Cutting p-terphenyl into fragments: lower bounds in the Hubbard model

The molecule is C₁₈H₁₄, with the SMILES c1ccc(-c2ccc(-c3ccccc3)cc2)cc1. Its 18 carbons, numbered in that order, have one π orbital each, and the 20 bonds are 1–2–…–14, 15–16, 17–18, 1–18, 4–17, 5–16, 8–15 and 9–14. The Hamiltonian is H = −t Σ hᵢⱼ + U Σ nᵢ↑nᵢ↓, where hᵢⱼ = Σσ (c†ᵢσ cⱼσ + h.c.) hops along a bond. Here t = 1 and U = 6, so energies are in units of t.

We bound E₀, the lowest energy of this finite lattice model with 18 π electrons, using interacting pieces of at most six atoms.

Bounds are rounded outwards (lower ones down, upper ones up). Gaps and percentages come from the printed numbers.

From above, the best determinant found, which breaks spin symmetry with |n↑ − n↓| up to 0.89, gives −6.439 and a matrix-product state of bond dimension 200 gives E₀ ≤ −8.372, with a hopping energy of −15.6. For a lower bound, put xᵢ = nᵢ − 1 and qᵢ = xᵢ²/2. Since Σxᵢ = 0, the on-site terms equal 6Σqᵢ. If H is cut into pieces, E₀ is at least the sum of their lowest eigenvalues, each taken over all electron numbers N and spins S (Anderson's bound).

Start with the hexagons with linking pieces. A linking piece is a bond that those rings miss, with its neighbours if that makes at most six. Each term is shared equally among those of the five pieces that contain it. Like pieces share a row.

piece | how many | N, S | energy ≥
−(h₁₂ + h₁,₁₈ + h₂₃ + h₁₇,₁₈) − (1/2)(h₃₄ + h₄,₁₇) + 6(q₁ + q₂ + q₁₈) + 3(q₃ + q₄ + q₁₇) | 2 | 6, 0 | −2.464
−(1/2)(h₃₄ + h₄,₁₇ + h₅₆ + h₅,₁₆) − h₄₅ + 3(q₃ + q₄ + q₅ + q₆ + q₁₆ + q₁₇) | 2 | 6, 0 | −1.484
−(1/2)(h₅₆ + h₅,₁₆ + h₇₈ + h₈,₁₅) − (h₆₇ + h₁₅,₁₆) + 3(q₅ + q₆ + q₇ + q₈ + q₁₅ + q₁₆) | 1 | 6, 0 | −2.488

So E₀ ≥ −2×2.464 − 2×1.484 − 2.488 = −10.384. The pieces' ground states disagree: ⟨h₃₄⟩ is 0.61 in {3, 4, 5, 6, 16, 17} but 0.78 in {1, 2, 3, 4, 17, 18} (the symmetry-averaged trial state has 0.79), and ⟨q₆⟩ is 0.025 in {3, 4, 5, 6, 16, 17} but 0.113 in {5, 6, 7, 8, 15, 16} (the trial state has 0.064). Moving a little of a term to the piece where it contributes the higher energy raises the sum.

The next table tunes the shares, then adds a free-electron piece that spans the whole graph (its minimum is −Σ|one-electron levels|), and then lets overlapping pieces trade terms Sᵢ·Sⱼ, xᵢxⱼ and longer hops that cancel in the sum.

pieces | how many | atoms in each | equal | tuned | free piece | trades | gap/hopping energy | seconds
bonds | 20 | 2 | −21.35 | −21.26 | −18.36 | −18.36 | 64% | 0.6
stars (an atom and its neighbours) | 18 | 3–4 | −12.55 | −10.47 | −10.47 | −10.34 | 13% | 1.5
connected triples | 26 | 3 | −13.53 | −11.69 | −11.69 | −11.67 | 21% | 1.8
hexagons with linking pieces | 5 | 6 | −10.39 | −9.15 | −9.15 | −9.01 | 4.1% | 11
connected sets of four | 38 | 4 | −13.18 | −9.92 | −9.92 | −9.66 | 8.3% | 4.4
bonds with all their neighbours | 20 | 4–6 | −12.07 | −9.63 | −9.63 | −9.43 | 6.8% | 11

For the hexagons with linking pieces, the three steps remove 61%, 0% and 7% of the equal shares' gap.

Here is a whole certificate on the hexagons with linking pieces, with the shares from the column “trades” rounded. One piece is left with no terms. Copies are images under the symmetries of H. A piece's slack is its mean in the symmetry-averaged trial state less its bound.

piece | copies | N, S | energy ≥ | slack
−(h₁₂ + h₁,₁₈ + h₂₃ + h₁₇,₁₈) − 0.55(h₃₄ + h₄,₁₇) + 6(q₁ + q₂ + q₁₈) + 5.55(q₃ + q₁₇) − 0.05q₄ − 0.65(x₃x₄ + x₄x₁₇) + 0.2x₃x₁₇ − 0.35(S₃·S₄ + S₄·S₁₇) − 0.3S₃·S₁₇ | 2 | 6, 0 | −2.100 | 0.053
−0.45(h₃₄ + h₄,₁₇) − h₄₅ − 0.35(h₅₆ + h₅,₁₆) + 0.45(q₃ + q₁₇) + 6.05q₄ + 4.8q₅ + 0.2(q₆ + q₁₆) + 0.65(x₃x₄ + x₄x₁₇) − 0.2x₃x₁₇ + 0.2(x₅x₆ + x₅x₁₆) − 0.35x₆x₁₆ + 0.35(S₃·S₄ + S₄·S₁₇) + 0.3S₃·S₁₇ + 0.1(S₅·S₆ + S₅·S₁₆) + 0.2S₆·S₁₆ | 2 | 6, 0 | −1.365 | 0.192
−0.65(h₅₆ + h₅,₁₆ + h₇₈ + h₈,₁₅) − (h₆₇ + h₁₅,₁₆) + 1.2(q₅ + q₈) + 5.8(q₆ + q₇ + q₁₅ + q₁₆) − 0.2(x₅x₆ + x₅x₁₆ + x₇x₈ + x₈x₁₅) + 0.35(x₆x₁₆ + x₇x₁₅) − 0.1(S₅·S₆ + S₅·S₁₆ + S₇·S₈ + S₈·S₁₅) − 0.2(S₆·S₁₆ + S₇·S₁₅) | 1 | 6, 0 | −2.087 | 0.155

So E₀ ≥ −2×2.100 − 2×1.365 − 2.087 = −9.017. The slacks of all copies add up to 0.645, which is this certificate's gap, and 60% of that lies in the piece on {3, 4, 5, 6, 16, 17} and its image. The best entry in the table of all the cuts gives −9.01 ≤ E₀ ≤ −8.372.